Josephson array at offset charge 1/3 on the triangular tube: moment bootstrap

On the infinite triangular tube (three legs, joined by a triangle of rungs at every step), each site has a phase θ and an integer charge n = −i∂/∂θ. A site has 2 leg bonds and 2 rung bonds. With ν = n − 1/3 and θ_ij = θ_i − θ_j,
H = ½ Σ ν_i² − 0.2 Σ_leg cos θ_ij − 0.05 Σ_rung cos θ_ij.
Bound the ground-state energy per site, e.

Bounds and proved ranges are rounded outwards (lower ends down, upper ends up). Gaps come from the rounded bounds.

A first lower bound is an uncertainty relation. Let C + iS = 0.2 Σ_leg exp i(θ − θ_j) + 0.05 Σ_rung exp i(θ − θ_j) around a site, so that C² + S² ≤ 1/4. For A = ν − i(3/4)S, A†A ≥ 0 reads ν² ≥ ¾C − (9/16)S². A site's energy is at least ½ν² − ½C ≥ (9/32)C² − (1/8)C − 9/128, so e ≥ −97/1152. Using instead ν² ≥ 1/9 and C ≤ 1/2 gives −7/36.

Trial states give the upper bounds 0.0351 from a mean-field product with ⟨n⟩ = 0.22 and |⟨exp iθ⟩| = 0.55; 0.0276 from a product of clusters of 4 sites; 0.0312, 0.0263, 0.0242 and 0.0238 from matrix-product states of bond dimension 2, 4, 8 and 12.

The bootstrap works with the moments of a large periodic lattice's ground state, which stays a ground state when averaged over the space group, complex conjugation and the global phase. Let 1 be a neighbour of site 0 across a leg bond and 2 be a neighbour across a rung bond, with a prime for another such neighbour, and average over the choices. Products are Weyl-ordered. Then
e = ½⟨ν²⟩ − 0.2⟨cos(θ₀ − θ₁)⟩ − 0.05⟨cos(θ₀ − θ₂)⟩.
Minimizing this under constraints that the ground state obeys gives a lower bound. For any operators O, the matrix ⟨O†O′⟩ is positive (positivity), and ⟨[H, O]⟩ = 0 (stationarity). As no O can lower the energy, the matrix G(O, O′) = ½⟨O†[H, O′] + O′†[H, O]⟩ is positive too (stability). For example,
⟨[H, ν₀ exp i(θ₀ − θ₁)]⟩ = −0.1 − 0.1⟨cos(θ₁ − θ₁′)⟩ − 0.05⟨cos(θ₁ − θ₂)⟩ − ⟨ν₀ν₁ cos(θ₀ − θ₁)⟩ + ⟨ν₀² cos(θ₀ − θ₁)⟩ + 0.1⟨cos(2θ₀ − 2θ₁)⟩ + 0.1⟨cos(2θ₀ − θ₁ − θ₁′)⟩ + 0.05⟨cos(2θ₀ − θ₁ − θ₂)⟩ = 0
⟨[H, ν₀ exp i(θ₀ − θ₂)]⟩ = −0.025 − 0.2⟨cos(θ₁ − θ₂)⟩ − 0.025⟨cos(θ₂ − θ₂′)⟩ − ⟨ν₀ν₂ cos(θ₀ − θ₂)⟩ + ⟨ν₀² cos(θ₀ − θ₂)⟩ + 0.025⟨cos(2θ₀ − 2θ₂)⟩ + 0.2⟨cos(2θ₀ − θ₁ − θ₂)⟩ + 0.025⟨cos(2θ₀ − θ₂ − θ₂′)⟩ = 0
G(exp(iθ), exp(iθ)) = 1/2 + ⟨ν⟩
G(exp(−iθ), exp(−iθ)) = 1/2 − ⟨ν⟩
G(exp i(θ₀ − θ₁), exp i(θ₀ − θ₁)) = 1

The first rung is positivity for the operators 1, ν₀, and ν_j and exp ±iθ_0j for the 4 neighbours j of site 0. Later rungs add stationarity and stability, which grow with the moments in use, and these groups of operators (not counting any that the first rung has):
phases (29 operators): exp iθ within five steps
far (58 operators): ν and exp iθ_ij on bonds with an end within two steps
two-step (24 operators): exp iθ_ik for two-step paths ijk that contain site 0
doubles (44 operators): exp 2iθ_ij on bonds at site 0, and exp ±i(θ_ji + θ_jk) for paths ijk that contain site 0
kicks (52 operators): exp iθ_i times 1, ν_i, ν_j or exp iθ_ij, and adjoints, on the same bonds
currents (16 operators): ν_i exp ±iθ_ij there
integers: ⟨O†N(N − 1)O′⟩ is positive for phase factors O, as N = n₀ or n₀ + n_j is a whole number
Each dual certificate is checked in interval arithmetic. Its residual is controlled by a priori bounds from ⟨ν²⟩ ≤ 0.62, which holds because e is at most the energy of n = 0.

Each row keeps the earlier constraints. Where there was a choice, the first column shows the gap that each candidate would leave, and the best was taken. Gaps to 0.0238 are relative to the best trial state's gain over the state n = 0, which is 1/18 − 0.0238 ≈ 0.0318.
gap if added | added | moments | largest matrix | e ≥ | gap | seconds (other candidates excluded)
– | first rung | 21 | 14 | −0.0616 | 269% | 0.01
phases 269%, far 255%, two-step 231%, doubles 205%, kicks 182%, currents 183%, integers 194%, stationarity 269%, stability 269% | kicks | 74 | 26 | −0.0340 | 182% | 0.04
phases 181%, far 181%, two-step 179%, doubles 182%, currents 182%, integers 73%, stationarity 178%, stability 182% | integers | 126 | 26 | 0.0007 | 73% | 0.05
phases 72%, far 73%, two-step 72%, doubles 72%, currents 67%, stationarity 65%, stability 73% | stationarity | 126 | 26 | 0.0031 | 65% | 0.1
phases 65%, far 63%, two-step 64%, doubles 65%, currents 61%, stability 65% | currents | 129 | 30 | 0.0044 | 61% | 0.1
phases 61%, far 49%, two-step 48%, doubles 57%, stability 61% | two-step | 353 | 54 | 0.0085 | 48% | 0.3
phases 48%, far 43%, doubles 44%, stability 48% | far | 524 | 110 | 0.0101 | 43% | 0.5
phases 43%, doubles 38%, stability 43% | doubles | 847 | 154 | 0.0117 | 38% | 1
phases 38%, stability 38% | phases | 903 | 154 | 0.0117 | 38% | 2
– | stability | 1077 | 154 | 0.0117 | 38% | 2
The last rung has 70 stationarity equations. Its gap is 155% without integers, 58% without currents, 45% without two-step, 45% without stationarity, 43% without far, 43% without doubles and still 38% without any one of stability, phases or kicks.

Some optimal moments of the first and last rungs follow. They are uncertified, and quantities at an optimum use their unrounded values. Extremizing a moment on the last rung, with the energy held below the best trial state's, proves a range for it. A dash marks a first-rung moment that isn't in e.
moment | first rung | last rung | proved range
⟨ν⟩ | – | −0.12 | −0.30 to 0.08
⟨ν²⟩ | 0.09 | 0.22 | 0.16 to 0.29
⟨cos(θ₀ − θ₁)⟩ | 0.43 | 0.41 | 0.24 to 0.50
⟨cos(θ₀ − θ₂)⟩ | 0.37 | 0.33 | 0.03 to 0.46
⟨ν₀ν₁⟩ | – | −0.04 | −0.15 to 0.08
⟨cos(2θ₀ − 2θ₁)⟩ | – | 0.02 | −0.04 to 0.09
The mean charge ⟨n⟩ = ⟨ν⟩ + 1/3 is strictly between 0 and 1, which excludes a Mott insulator of integer filling. In all, 0.0117 ≤ e ≤ 0.0238.

With kicks, integers, stationarity, currents and two-step added, at other Josephson couplings:
factor | e ≥ | trial state's e | ⟨ν⟩
1/4 | 0.054147 | 0.054233 | −0.3336 to −0.3317
1/2 | 0.0489 | 0.0503 | −0.336 to −0.258
2 | −0.117 | −0.087 | −0.29 to 0.23
4 | −0.428 | −0.373 | −0.34 to 0.33